A ladder of bounds on the lowest ¹A₁g, ³Eu and ¹Eu levels of two electrons on five charges 5/4 (centred square, R = 1.5 bohr)

Two electrons move in the continuum around fixed point charges: X(2), X(3), X(4) and X(5) go round a square, at a distance R from X(1) at its centre, where R = 1.5. In atomic units Ĥ = h₁ + h₂ + 1/r₁₂, with h = −∇²/2 − (5/4)/r_X(1) − (5/4)/r_X(2) − (5/4)/r_X(3) − (5/4)/r_X(4) − (5/4)/r_X(5). Energies omit the Coulomb energy among the centres, 4·(25/16)/1.5 + 4·(25/16)/2.121 + 2·(25/16)/3 ≈ 8.155. The point group is D4h, with X(1) at (0, 0, 0) and X(2) at (1.50, 0, 0) and the others placed by symmetry. In each of the sectors ¹A₁g (totally symmetric), ³Eu (transforming like x) and ¹Eu, the levels are E₀ ≤ E₁ ≤ …, with each multiplet counted once. Enclose E₀.

Bounds are rounded outwards (lower ones and ρ down, upper ones up). Percentage gaps come from the printed numbers.

The simplest bound unites the centres. With the hydrogen-like g_A = −∇²/2 − 6.25/r_A, h = (1/5)g_X(1) + (1/5)g_X(2) + (1/5)g_X(3) + (1/5)g_X(4) + (1/5)g_X(5), so dropping the repulsion and filling each g's shells gives at least −39.0625 for singlets (1s²) and −24.4140625 for triplets (1s 2s). The states of h below −0.92 are counted by the eigenvalues above 1 of its Birman–Schwinger kernel. Expanding that in 1425 Sturmians, with a bound on the rest, shows that eigenvalue number 29 is at most 0.97, so there are only 28: 5×a₁g + 5×eu + 2×b₁g + 3×a₂u + 2×b₂g + 2×eg + b₂u + b₁u. Gaussian orbitals |i⟩ approximate those, and 2×eu + 2×a₁g + b₂g + eg more allow for correlation. Bounds on their residuals prove h ≥ Σ eᵢ|i⟩⟨i| − 0.92(1 − P), where P projects on all 37. These are the main ones used below, with their radius about the centre of charge, their mean inverse distance from each kind of centre (which shows where they sit) and their e:

orbital | √⟨r²⟩ | ⟨1/r_X(1)⟩ | ⟨1/r_X(2)⟩ | e
1a₁g | 1.12 | 1.39 | 0.69 | −4.082
1eu | 1.64 | 0.73 | 0.72 | −3.101
1b₁g | 1.88 | 0.60 | 0.75 | −2.526
2a₁g | 1.93 | 1.01 | 0.61 | −2.407
3a₁g | 2.5 | 0.49 | 0.43 | −1.712
2eu | 3.1 | 0.44 | 0.40 | −1.550

¹A₁g has 7·8/2 (a₁g⊗a₁g) + 7·8/2 (eu⊗eu) + 2·3/2 (b₁g⊗b₁g) + 3·4/2 (a₂u⊗a₂u) + 3·4/2 (b₂g⊗b₂g) + 3·4/2 (eg⊗eg) + 1·2/2 (b₂u⊗b₂u) + 1·2/2 (b₁u⊗b₁u) = 79 configurations. ³Eu has 7·7 (a₁g⊗eu) + 7·2 (eu⊗b₁g) + 7·3 (eu⊗b₂g) + 3·3 (a₂u⊗eg) + 3·1 (eg⊗b₂u) + 3·1 (eg⊗b₁u) = 99 configurations. ¹Eu has 7·7 (a₁g⊗eu) + 7·2 (eu⊗b₁g) + 7·3 (eu⊗b₂g) + 3·3 (a₂u⊗eg) + 3·1 (eg⊗b₂u) + 3·1 (eg⊗b₁u) = 99 configurations. Without repulsion a configuration has its bare energy, the sum of its e. A state with an electron outside P is only known to lie above −4.082 − 0.92 = −5.002, a ceiling on every bound from these orbitals. Bazley's projection restores part of the repulsion: by Cauchy–Schwarz, 1/r₁₂ is at least the operator that is (Q r₁₂ Q)⁻¹ on a set Q of configurations and 0 elsewhere, so that replacement lowers every level.

Alone in Q, a configuration is lifted by 1/⟨r₁₂⟩, which is less than its true ⟨1/r₁₂⟩, while the others stay at their bare energies. The lowest few are:

sector | configuration | bare | ⟨r₁₂⟩ | bare + 1/⟨r₁₂⟩ | ⟨1/r₁₂⟩
¹A₁g | (1a₁g)² | −4.082 − 4.082 = −8.164 | 1.443 | −7.47 | 0.910
¹A₁g | 1a₁g 2a₁g | −4.082 − 2.407 = −6.489 | 1.963 | −5.98 | 0.794
¹A₁g | (1eu)² | −3.101 − 3.101 = −6.202 | 2.060 | −5.72 | 0.723
¹A₁g | 1a₁g 3a₁g | −4.082 − 1.712 = −5.794 | 2.546 | −5.40 | 0.479
³Eu | 1a₁g 1eu | −4.082 − 3.101 = −7.183 | 2.097 | −6.71 | 0.545
³Eu | 1a₁g 2eu | −4.082 − 1.550 = −5.632 | 3.096 | −5.31 | 0.387
³Eu | 1eu 1b₁g | −3.101 − 2.526 = −5.627 | 2.653 | −5.25 | 0.430
³Eu | 1eu 2a₁g | −3.101 − 2.407 = −5.508 | 2.578 | −5.12 | 0.480
¹Eu | 1a₁g 1eu | −4.082 − 3.101 = −7.183 | 1.586 | −6.55 | 0.808
¹Eu | 1a₁g 2eu | −4.082 − 1.550 = −5.632 | 3.070 | −5.31 | 0.439
¹Eu | 1eu 1b₁g | −3.101 − 2.526 = −5.627 | 1.933 | −5.11 | 0.740
¹Eu | 1eu 2a₁g | −3.101 − 2.407 = −5.508 | 2.058 | −5.02 | 0.640

With Q made of all configurations of the lowest orbitals (34 s in all), each sector's first two levels are bounded as follows:

orbitals | size of Q in ¹A₁g | E₀ ≥ | E₁ ≥ | size of Q in ³Eu | E₀ ≥ | E₁ ≥ | size of Q in ¹Eu | E₀ ≥ | E₁ ≥
1 | 1 | −7.472 | −6.489 | 0 | −7.183 | −5.632 | 0 | −7.183 | −5.632
3 | 2 | −7.449 | −6.489 | 1 | −6.707 | −5.632 | 1 | −6.553 | −5.632
4 | 3 | −7.447 | −6.489 | 2 | −6.703 | −5.632 | 2 | −6.537 | −5.632
5 | 5 | −7.415 | −5.922 | 3 | −6.688 | −5.632 | 3 | −6.537 | −5.632
7 | 7 | −7.411 | −5.922 | 4 | −6.686 | −5.632 | 4 | −6.533 | −5.632
12 | 13 | −7.406 | −5.914 | 11 | −6.677 | −5.475 | 11 | −6.512 | −5.475
17 | 24 | −7.399 | −5.894 | 23 | −6.675 | −5.297 | 23 | −6.508 | −5.288
28 | 47 | −7.397 | −5.890 | 55 | −6.672 | −5.288 | 55 | −6.500 | −5.278
32 | 62 | −7.388 | −5.864 | 76 | −6.670 | −5.286 | 76 | −6.496 | −5.275
37 | 79 | −7.379 | −5.850 | 99 | −6.664 | −5.276 | 99 | −6.480 | −5.264

For a normalized ψ of K symmetrized correlated Gaussians, λ = ⟨Ĥ⟩ is an upper bound and r = (Ĥ − λ)ψ is the residual. If λ < ρ ≤ E₁, then (Ĥ − E₀)(Ĥ − ρ) ≥ 0, which gives Temple's E₀ ≥ λ − ‖r‖²/(ρ − λ). Even with half its kinetic energy, h is certified to stay above −5.1. So with T the electrons' kinetic energy and any s > 0, Ĥ + c ≥ (T + s)/2 for c = 10.2 + s/2. Dividing the product by Ĥ + c discounts the residual's short wavelengths, and gives the weighted bound E₀ ≥ λ − μ(ρ + c)/(ρ − λ) for a certified μ ≥ 2⟨r|(T + s)⁻¹|r⟩. Both norms are rounded up far enough to cover the rounding of λ.

¹A₁g has ρ = −5.85, s = 2 and c = 11.2:

K | λ | ‖r‖² | μ | Temple's bound | weighted bound | seconds
2 | −7.261 | 2.31 | 0.175 | −8.90 | −7.925 | 0.2
4 | −7.320 | 1.64 | 0.0557 | −8.44 | −7.523 | 0.5
8 | −7.3381 | 0.968 | 0.0163 | −7.989 | −7.3968 | 1.3
16 | −7.3440 | 0.545 | 0.00334 | −7.709 | −7.3560 | 3.5
32 | −7.34522 | 0.230 | 0.000521 | −7.500 | −7.34709 | 9.6
64 | −7.345400 | 0.0969 | 5.18×10⁻⁵ | −7.4102 | −7.345586 | 30
128 | −7.3454182 | 0.0368 | 5.00×10⁻⁶ | −7.3701 | −7.3454361 | 100

In the last row ρ − λ = 1.4954182, so the weighted bound subtracts 5.00×10⁻⁶·5.35/1.4954182 ≤ 0.0000179.

³Eu has ρ = −5.276, s = 2 and c = 11.2:

K | λ | ‖r‖² | μ | Temple's bound | weighted bound | seconds
2 | −6.538 | 2.13 | 0.198 | −8.23 | −7.468 | 0.2
4 | −6.609 | 1.97 | 0.0931 | −8.09 | −7.023 | 0.4
8 | −6.642 | 1.27 | 0.0292 | −7.572 | −6.769 | 0.8
16 | −6.6526 | 0.665 | 0.00722 | −7.136 | −6.6837 | 2.0
32 | −6.65534 | 0.351 | 0.00144 | −6.910 | −6.66153 | 4.8
64 | −6.655836 | 0.157 | 0.000182 | −6.770 | −6.656618 | 15
128 | −6.6558976 | 0.0631 | 2.14×10⁻⁵ | −6.7017 | −6.6559895 | 57

In the last row ρ − λ = 1.3798976, so the weighted bound subtracts 2.14×10⁻⁵·5.924/1.3798976 ≤ 0.0000919.

¹Eu has ρ = −5.264, s = 2 and c = 11.2:

K | λ | ‖r‖² | μ | Temple's bound | weighted bound | seconds
2 | −6.302 | 2.33 | 0.244 | −8.55 | −7.698 | 0.2
4 | −6.394 | 2.11 | 0.110 | −8.27 | −6.972 | 0.4
8 | −6.429 | 1.45 | 0.0408 | −7.68 | −6.637 | 0.7
16 | −6.4449 | 0.774 | 0.00936 | −7.101 | −6.4920 | 1.9
32 | −6.4482 | 0.423 | 0.00211 | −6.806 | −6.4588 | 5.0
64 | −6.44900 | 0.174 | 0.000272 | −6.596 | −6.45037 | 16
128 | −6.449092 | 0.0716 | 3.69×10⁻⁵ | −6.5096 | −6.449277 | 59

In the last row ρ − λ = 1.185092, so the weighted bound subtracts 3.69×10⁻⁵·5.936/1.185092 ≤ 0.000185.

Here are the lower bounds together. In brackets is each one's gap to the best upper bound, relative to the ionization energy (the ion's ground energy, from a separate trial function, less this level's upper bound: −4.081 + 7.345 = 3.264 for ¹A₁g, −4.081 + 6.655 = 2.574 for ³Eu, −4.081 + 6.449 = 2.368 for ¹Eu).

method | ¹A₁g | ³Eu | ¹Eu
united centres | −39.063 (972%) | −24.415 (690%) | −39.063 (1377%)
bare | −8.164 (25%) | −7.183 (20%) | −7.183 (31%)
Bazley, one configuration | −7.472 (3.9%) | −6.707 (2.0%) | −6.553 (4.4%)
Bazley, 37 orbitals | −7.379 (1.0%) | −6.664 (0.31%) | −6.480 (1.3%)
Temple | −7.3701 (0.76%) | −6.7017 (1.8%) | −6.5096 (2.6%)
weighted | −7.3454361 (0.00055%) | −6.6559895 (0.0036%) | −6.449277 (0.0078%)
E₀ ∈ | [−7.3454361, −7.3454182] | [−6.6559895, −6.6558976] | [−6.449277, −6.449092]

³Eu − ¹A₁g is in [0.6894287, 0.6895385], and the first row whose bound on ³Eu proves that order is "bare". ¹Eu − ¹A₁g is in [0.8961412, 0.8963441], and the first row whose bound on ¹Eu proves that order is "bare". Adding at least 8.154 for the centres puts ¹A₁g above 0.808, at least 2.370 above separated centres with one 1s electron on a charge 5/4 and one 1s electron on another charge 5/4 (−25/32 − 25/32 = −1.5625). Adding at least 8.154 for the centres puts ³Eu above 1.498, at least 3.060 above separated centres with one 1s electron on a charge 5/4 and one 1s electron on another charge 5/4. The lowest triplet is ³Eu, as the same methods give ³B₁g ≥ −6.099, ³A₁g ≥ −5.978, ³A₂u ≥ −5.968 and at least −5.713 in every other sector. The last trial functions have these means, which are not bounds (Σ runs over the electrons, and equivalent centres are averaged):

state | kinetic energy | r₁₂ | 1/r₁₂ | Σ1/r_X(1) | Σ1/r_X(2)
¹A₁g | 1.905 | 1.71 | 0.733 | 2.465 | 1.381
³Eu | 2.342 | 2.25 | 0.505 | 1.998 | 1.401
¹Eu | 2.347 | 1.84 | 0.665 | 2.053 | 1.379